Certified correlations of the spin-½ Heisenberg tetramerized chain

Each cell n ∈ ℤ has spins aₙ, bₙ, cₙ and dₙ of length ½ (ħ = 1), and

H = Σₙ [aₙ·bₙ + bₙ·cₙ + cₙ·dₙ + 0.75 dₙ·aₙ₊₁].

Bound the mean of O = aₙ·bₙ, averaged over n, in every ground state, and then other correlations.

Bounds, including those on probabilities, are rounded outwards (lower ones down, upper ones up). Widths and probabilities come from the printed bounds.

The spectrum of O runs from −0.75 to 0.25. A matrix-product state of bond dimension χ = 48 has energy at most U = −1.695 per cell. A ground state of H is a trial state for H + tΣₙO, so if that operator's energy is at least L(t), then t⟨O⟩ ≥ L(t) − U.

For t = 1, that operator is the sum of the translates of

K = 2 a₂·b₂ + b₂·c₂ + c₂·d₂ + 0.6 d₁·a₂ + 0.15 d₂·a₃.

The sectors of K begin at −2.39005 for total spin 0, −2.368 for 1, −1.337 for 2 and 1.1875 for 3. So ⟨O⟩ ≥ (−2.391 + 1.695)/1 ≥ −0.696.

For t = −0.5, take

K = 0.5 a₁·b₁ + b₁·c₁ + c₁·d₁ + 0.75 d₁·a₂.

The sectors of K begin at −1.536 for total spin ½, −0.847 for 3/2 and 0.8125 for 5/2. So ⟨O⟩ ≤ (−1.536 + 1.695)/(−0.5) ≤ −0.318.

Averaged over translations, any state's density matrix on the consecutive sites a₁, b₁, c₁, d₁, a₂, b₂, c₂, d₂, a₃, b₃, c₃ (written a₁…c₃) has equal marginals on its first and last seven spins. Minimizing the energy over all such matrices, at round values of t picked with hindsight from the optimization below, gives:

t | L(t) | ⟨O⟩
−0.5 | −1.495 | ≤ −0.400
−0.2 | −1.5980 | ≤ −0.485
−0.1 | −1.6483 | ≤ −0.467
0.1 | −1.7634 | ≥ −0.684
0.2 | −1.8256 | ≥ −0.653
0.5 | −2.023 | ≥ −0.656

With t optimized for each side, and shown rounded, the interval closes as follows. Each row rests on separate certificates, which are not printed. Widths are fractions of the operator's spectral range.

best cluster tried of each length, by L(0) | L(0) | best t (lower, upper) | ⟨O⟩ | width | time
a₁…a₂ | −1.795 | 4.6, −0.568 | −0.745 to −0.321 | 42% | 0.03 s
d₁…a₃ | −1.764 | 1.21, −0.568 | −0.694 to −0.321 | 37% | 0.04 s
c₁…a₃ | −1.727 | 0.68, −0.34 | −0.675 to −0.387 | 29% | 0.06 s
a₁…d₂ | −1.727 | 0.68, −0.34 | −0.675 to −0.387 | 29% | 0.09 s
a₁…a₃ | −1.711 | 0.43, −0.233 | −0.661 to −0.451 | 21% | 0.2 s
a₁…b₃ | −1.711 | 0.424, −0.23 | −0.660 to −0.452 | 21% | 0.5 s
a₁…c₃ | −1.7039 | 0.2968, −0.176 | −0.649 to −0.486 | 16% | 3 s

Without any U, a₁…c₃ allows −0.75 to 0.25; with U = −0.937 (χ = 1), −0.75 to 0.246; with U = −1.621 (χ = 2), −0.731 to −0.255; with U = −1.6922 (χ = 4), −0.658 to −0.471.

The same method bounds other means. The last two columns, from the density matrix that gives L(0) and from the trial state, are uncertified.

operator | spectral range | proved on a₁…c₃ | width | at L(0) | trial state
aₙ·bₙ | 1 | −0.649 to −0.486 | 16% | −0.578 | −0.609
bₙ·cₙ | 1 | −0.430 to −0.241 | 19% | −0.334 | −0.297
dₙ·aₙ₊₁ | 1 | −0.394 to −0.183 | 21% | −0.286 | −0.239
aₙ·cₙ | 1 | 0.152 to 0.217 | 6.5% | 0.189 | 0.183
cₙ·aₙ₊₁ | 1 | 0.115 to 0.197 | 8.2% | 0.161 | 0.148
aₙ·dₙ | 1 | −0.288 to −0.145 | 14% | −0.216 | −0.222
bₙ·aₙ₊₁ | 1 | −0.193 to −0.038 | 16% | −0.113 | −0.077
cₙ·bₙ₊₁ | 1 | −0.221 to −0.091 | 13% | −0.155 | −0.153
aₙ·aₙ₊₁ | 1 | 0.049 to 0.160 | 11% | 0.108 | 0.085

These averages over n have consequences. The spins aₙ and bₙ are entangled for at least some n, as −0.486 < −0.25, the limit for separable states, and form a singlet with mean probability 73.6 to 89.9%.